A moment bootstrap for the Hubbard model with exchange on the Tasaki square lattice at n = 10/9

Spin-½ electrons move on an infinite two-dimensional lattice with sites A, B and C in each cell. Each cell's bonds, with the far end's cell offset in brackets, are of two types:
  α (base): A–A(1,0), A–A(0,1), with t = 1, J = −0.4
  β (teeth): A–B, A–C, B–A(1,0), C–A(0,1), with t = 2, J = −1.6
Coordination numbers are 8 for A, and 2 for B and C.

  H = Σ_bonds [−t T_ij + J S_i·S_j] + Σ_sites U d_i,

with T_ij = Σ_σ (c†_iσ c_jσ + h.c.), n_i = n_i↑ + n_i↓, d_i = n_i↑ n_i↓ and S_i the spin at i. Here U = 8. There are n = 10/9 electrons per site, or 10/3 per cell, and e is the ground-state energy per site. Which families of operators raise the lower bound on e most?

Bounds on e are rounded outwards (lower ones down, upper ones up). Gaps and percentages come from the rounded bounds.

For any operators O_a, the matrix ⟨O_a† O_b⟩ is positive semidefinite. The expectation values (moments) of a ground state averaged over the symmetries of H obey this. So the least energy of all symmetric moments that do, and that have the given density, is a lower bound, which a sum of squares certifies. Sites are named by position, so B10 is site B of cell (1,0). The equations of motion
  [c↑(A11), H] = −[c↑(A01) + c↑(A10) + c↑(A12) + c↑(A21)] − 2 [c↑(B01) + c↑(C10) + c↑(B11) + c↑(C11)] + 8 n↓(A11) c↑(A11) − 0.2([S(A01) + S(A10) + S(A12) + S(A21)]·σ c(A11))↑ − 0.8([S(B01) + S(C10) + S(B11) + S(C11)]·σ c(A11))↑,
  [c↑(B00), H] = −2 [c↑(A00) + c↑(A10)] + 8 n↓(B00) c↑(B00) − 0.8([S(A00) + S(A10)]·σ c(B00))↑
suggest which O to try, with σ the Pauli matrices.

Positive density matrices on single bonds, kept throughout, give e ≥ −3.0649. At that optimum the amplitudes g = ⟨c†_i↑ c_j↑⟩ around site A have Σg² = 4 × 0.497² + 4 × 0.449² ≈ 1.794, above Pauli's limit ⟨n↑⟩(1 − ⟨n↑⟩) = 0.500 × 0.500 ≈ 0.250. Operators are taken from windows: those of radius 0 to 3, counted in bonds, around the site B00 hold 1, 3, 15 and 41 sites. Taking as O every c_i and c†_i in the largest window gives −1.1741. That optimum has Σg² = 4 × 0.1135² + 4 × 0.2135² ≈ 0.234. The site is empty, spin up, spin down or doubly occupied with probabilities 0.0844, 0.38425, 0.38425 and 0.1471, for which Cauchy–Schwarz allows 0.38425(√0.0844 + √0.1471)² ≈ 0.175, so no state has these moments. Adding b_iσ = (2n_i,−σ − 1)c_iσ gives −0.9455. With windows of radius 0, 1, 2 and 3 this bound is −3.0649, −1.2817, −0.9492 and −0.9455.

Upper bounds come from trial states. Uncorrelated sites, filled at random so as to minimize just the on-site terms, have energy 8/9. A Hartree–Fock state in a doubled cell (local spins up to 0.36, a net spin of 0.11 per site, densities that differ by up to 0.12 on equivalent sites) gives e ≤ −0.3500. Separate strips holding 5/6 of the bonds, in matrix-product states of bond dimension 120, give e ≤ −0.3446. A gap is the distance from a lower bound to −0.3500, relative to the energy 8/9 + 0.3500 ≈ 1.2389 gained over the uncorrelated sites.

Each round now tries every remaining family and keeps the best. One-site operators fill the window of radius 2, and the others that of radius 1, which has 3 bonds. Here a pair i, j is a bond; a triple i, j, k is any three connected sites; ñ_i = n_i − 1. Adjoints and all spin components are included. The 3-site ρ is the density matrix of the sites A00 B00 A10. A ground state also has ⟨[H, O]⟩ = 0, which is tried for number-conserving O of low degree whose equation needs no new moments. Each entry is the rise of the rounded lower bound, in percent of the distance 0.5955 from −0.9455 to the upper bound, and 0 stands for anything under 0.05.
family | new moments at first | round 1 | round 2 | round 3 | round 4 | round 5 | round 6
{n_i, n_i², S_i, c†_i c_j} | 110 | 12.0 | 1.0 | 0.2 | 0.1 | 0.1 | 0.1
{c_i c_i, c_i c_j} | 33 | 14.7 | 0.9 | 0 | 0 | 0 | 0
ñ_i c_j | 144 | 4.2 | 3.6 | 1.0 | 0.4 | 0.3 | 2.1
S_i c_j | 145 | 28.6 | kept | kept | kept | kept | kept
c†_i c_j c_j | 147 | 4.5 | 3.5 | 0.8 | 0.7 | 0.6 | kept
S_i S_j | 2 | 0 | 0 | 0 | 0 | 0 | 0
{c†_i b_j, b†_i b_j} | 26 | 0 | 0 | 0 | 0 | 0 | 0
S_i b_j | 145 | 3.7 | 4.4 | kept | kept | kept | kept
c†_i c_j c_k | 151 | 0 | 2.2 | 1.0 | 0.5 | 0.3 | 1.0
3-site ρ | 42 | 20.5 | 3.5 | 1.4 | kept | kept | kept
⟨[H, O]⟩ = 0 | 0 | no equations | 0.4 | 0.4 | 0.9 | kept | kept
Once S_i c_j is in, the gain from c†_i c_j c_k grows from 0% to 2.2%. Once c†_i c_j c_j is in, the gain from ñ_i c_j grows from 0.3% to 2.1%. Most of what 3-site ρ offered in round 1 is also supplied by S_i c_j. Most of what {c_i c_i, c_i c_j} offered in round 1 is also supplied by S_i c_j.

In the ladder each row adds to those above it. The last columns are some uncertified means at one optimum. Sums and limits use their unrounded values.
added | moments | largest matrix | seconds for this solve alone | lower bound | gap | d_i on A | d_i on B and C | T_ij on α | T_ij on β | S_i·S_j on β | Σg² | its Cauchy–Schwarz limit
bonds only | 22 | 4 | <0.1 | −3.0649 | 219% | 0.224 | 0.294 | 1.989 | 1.794 | −0.361 | 1.794 | 0.247
c_i | 65 | 41 | <0.1 | −1.1741 | 67% | 0.147 | 0.171 | 0.454 | 0.854 | −0.064 | 0.234 | 0.175
b_i | 169 | 82 | 0.2 | −0.9455 | 48% | 0.219 | 0.156 | 0.380 | 0.779 | −0.002 | 0.188 | 0.213
S_i c_j | 314 | 88 | 0.3 | −0.7751 | 34% | 0.215 | 0.157 | 0.328 | 0.749 | −0.021 | 0.167 | 0.208
S_i b_j | 451 | 94 | 0.6 | −0.7487 | 32% | 0.225 | 0.162 | 0.340 | 0.765 | −0.030 | 0.175 | 0.219
3-site ρ | 475 | 94 | 0.4 | −0.7406 | 32% | 0.224 | 0.166 | 0.342 | 0.775 | −0.038 | 0.179 | 0.220
⟨[H, O]⟩ = 0 | 475 | 94 | 0.4 | −0.7352 | 31% | 0.230 | 0.157 | 0.325 | 0.772 | −0.045 | 0.175 | 0.220
c†_i c_j c_j | 611 | 100 | 0.6 | −0.7317 | 31% | 0.230 | 0.156 | 0.333 | 0.766 | −0.043 | 0.174 | 0.220
ñ_i c_j | 747 | 106 | 1 | −0.7193 | 30% | 0.229 | 0.159 | 0.335 | 0.764 | −0.042 | 0.174 | 0.221
all the others at once | 1090 | 112 | 2 | −0.7129 | 29% | 0.228 | 0.161 | 0.344 | 0.764 | −0.044 | 0.176 | 0.222
A spin with eight neighbours has Σ_j S_i·S_j ≥ −2.5. In the row 'bonds only', site A holds a spin with probability 0.552, which allows −1.380, yet the sum is −3.100. The later rows respect this to 0.01 at that site.

From the bound −0.7193 after round 6, leaving out c_i costs 0.3613; b_i costs 0.1462; S_i c_j costs 0.0703; c†_i c_j c_j costs 0.0142; ⟨[H, O]⟩ = 0 costs 0.0129; ñ_i c_j costs 0.0124; S_i b_j costs 0.0116; 3-site ρ costs 0.0030.

The gap 0.3629 of the best bound splits among the terms of H by the difference of their uncertified means:
term | coefficient per site | mean in the bound | in the best trial state | part of the gap
d_i on A | 8/3 | 0.22810 | 0.29324 | 0.174
d_i on B and C | 16/3 | 0.16075 | 0.19035 | 0.158
T_ij on α bonds | −2/3 | 0.34437 | 0.40463 | −0.040
S_i·S_j on α bonds | −4/15 | 0.02146 | −0.01382 | 0.009
T_ij on β bonds | −8/3 | 0.76384 | 0.75198 | 0.032
S_i·S_j on β bonds | −32/15 | −0.04396 | −0.05817 | 0.030

Result: −0.7129 ≤ e ≤ −0.3500, a gap of 29%.